Quantum Max Cut on a graph with 7 vertices and 9 edges

On 7 qubits, hᵢⱼ = (1 − SWAPᵢⱼ)/2 projects on a singlet. Bound the top eigenvalue λ of Σ hᵢⱼ over the 9 edges 1–2, 1–7, 2–3, 3–4, 3–6, 4–5, 5–6, 5–7, 6–7.

Bounds are rounded outwards (lower ones down, upper ones up). Percentages come from the printed bounds, and the share of λ that the matching achieves is rounded down.

Any state's score bounds λ from below. A maximum cut, {1,3,5} | {2,4,6,7}, misses 6–7, and scores 8/2 as a product state. Singlets on the matching 1–7, 3–6, 4–5 leave 1/4 on the other edges, and score 3 + 6/4 = 4.5.

From above, a star of d edges has Σh ≤ (d+1)/2, so the positive parts of 2⟨h⟩ − 1 form a fractional matching. Its dual, yᵢ + yⱼ ≥ 1 with y = 1/2 on every vertex, gives λ ≤ (9 + 3.5)/2 = 6.25.

Squares of Hermitian operators are nonnegative, and expand by h² = h and {hᵢⱼ, hᵢₖ} = (hᵢⱼ + hᵢₖ − hⱼₖ)/2.
  (3 − 2(h₁₂ + h₁₇))² = 9 − 6(h₁₂ + h₁₇) − 2h₂₇, weight 10
  (5 − 3(h₂₃ + h₃₆) − h₃₄)² = 25 − 15(h₂₃ + h₃₆) − 6h₃₄ − 1.5(h₂₄ + h₄₆) − 4.5h₂₆, weight 4
  (5 − 2h₃₄ − 4h₄₅)² = 25 − 12h₃₄ − 20h₄₅ − 4h₃₅, weight 3
  (3 − 2(h₅₆ + h₅₇ + h₆₇))² = 9 − 6(h₅₆ + h₅₇ + h₆₇), weight 10
The weighted sum is ≥ 0, with constant 10×9 + 4×25 + 3×25 + 10×9 = 355. Dropping non-edges, each coefficient of −h should reach 60:
  1–2: 10×6 = 60
  1–7: 10×6 = 60
  2–3: 4×15 = 60
  3–4: 4×6 + 3×12 = 60
  3–6: 4×15 = 60
  4–5: 3×20 = 60
  5–6: 10×6 = 60
  5–7: 10×6 = 60
  6–7: 10×6 = 60
So λ ≤ 355/60 < 5.9167.

Diagonalization certifies 5.43483 ≤ λ ≤ 5.43484. Measured from the lower end, the stars are 15% off and these squares 8.9%. At level k of a hierarchy, a semidefinite program finds the best sum of squares of degree-k polynomials in Paulis or swaps:
  Pauli level 1 (21 moments): λ ≤ 7.5752, 39% off
  swap level 1 (126 moments): λ ≤ 5.5224, 1.6% off
  Pauli level 2 (126 moments): λ ≤ 5.4585, 0.44% off
  swap level 2 (231 moments, 2 s): λ ≤ 5.43484, <0.001% off

Uncertified ⟨h⟩ at swap level 1 (in brackets, the top eigenstate): 0.67 (0.66) on 1–2, 0.78 (0.80) on 1–7, 0.60 (0.56) on 2–3, 0.65 (0.66) on 3–4, 0.68 (0.72) on 3–6, 0.76 (0.71) on 4–5, 0.60 (0.69) on 5–6, 0.50 (0.49) on 5–7, 0.29 (0.14) on 6–7. The relaxation puts 7.572 on the 21 pairs within {1…7}, where a total spin ≥ 1/2 allows (7 − 1)(7 + 3)/8 = 7.5. That constraint alone gives 5.5124, closing 11% of the gap.

Total spin 7/2 scores 0. For each lower total spin S, the top eigenvalue, and its bound from swap level 1 with ⟨hS²⟩ = S(S+1)⟨h⟩ imposed:
  S = 5/2, irrep [6,1], dimension 7 − 1 = 6: x/2 ≈ 2.466, where x⁴ − 12x³ + 50x² − 84x + 46 = 0; bound 2.468
  S = 3/2, irrep [5,2], dimension 21 − 7 = 14: 4.362; bound 4.433
  S = 1/2, irrep [4,3], dimension 35 − 21 = 14: 5.435; bound 5.496
Only S = 1/2 has a bound reaching λ.

By the printed squares alone, the matching achieves 4.5/5.9167 ≥ 76.0% of λ. With an integral matching the star formula would read (9 + 3)/2 = 6, and the squares prove that too.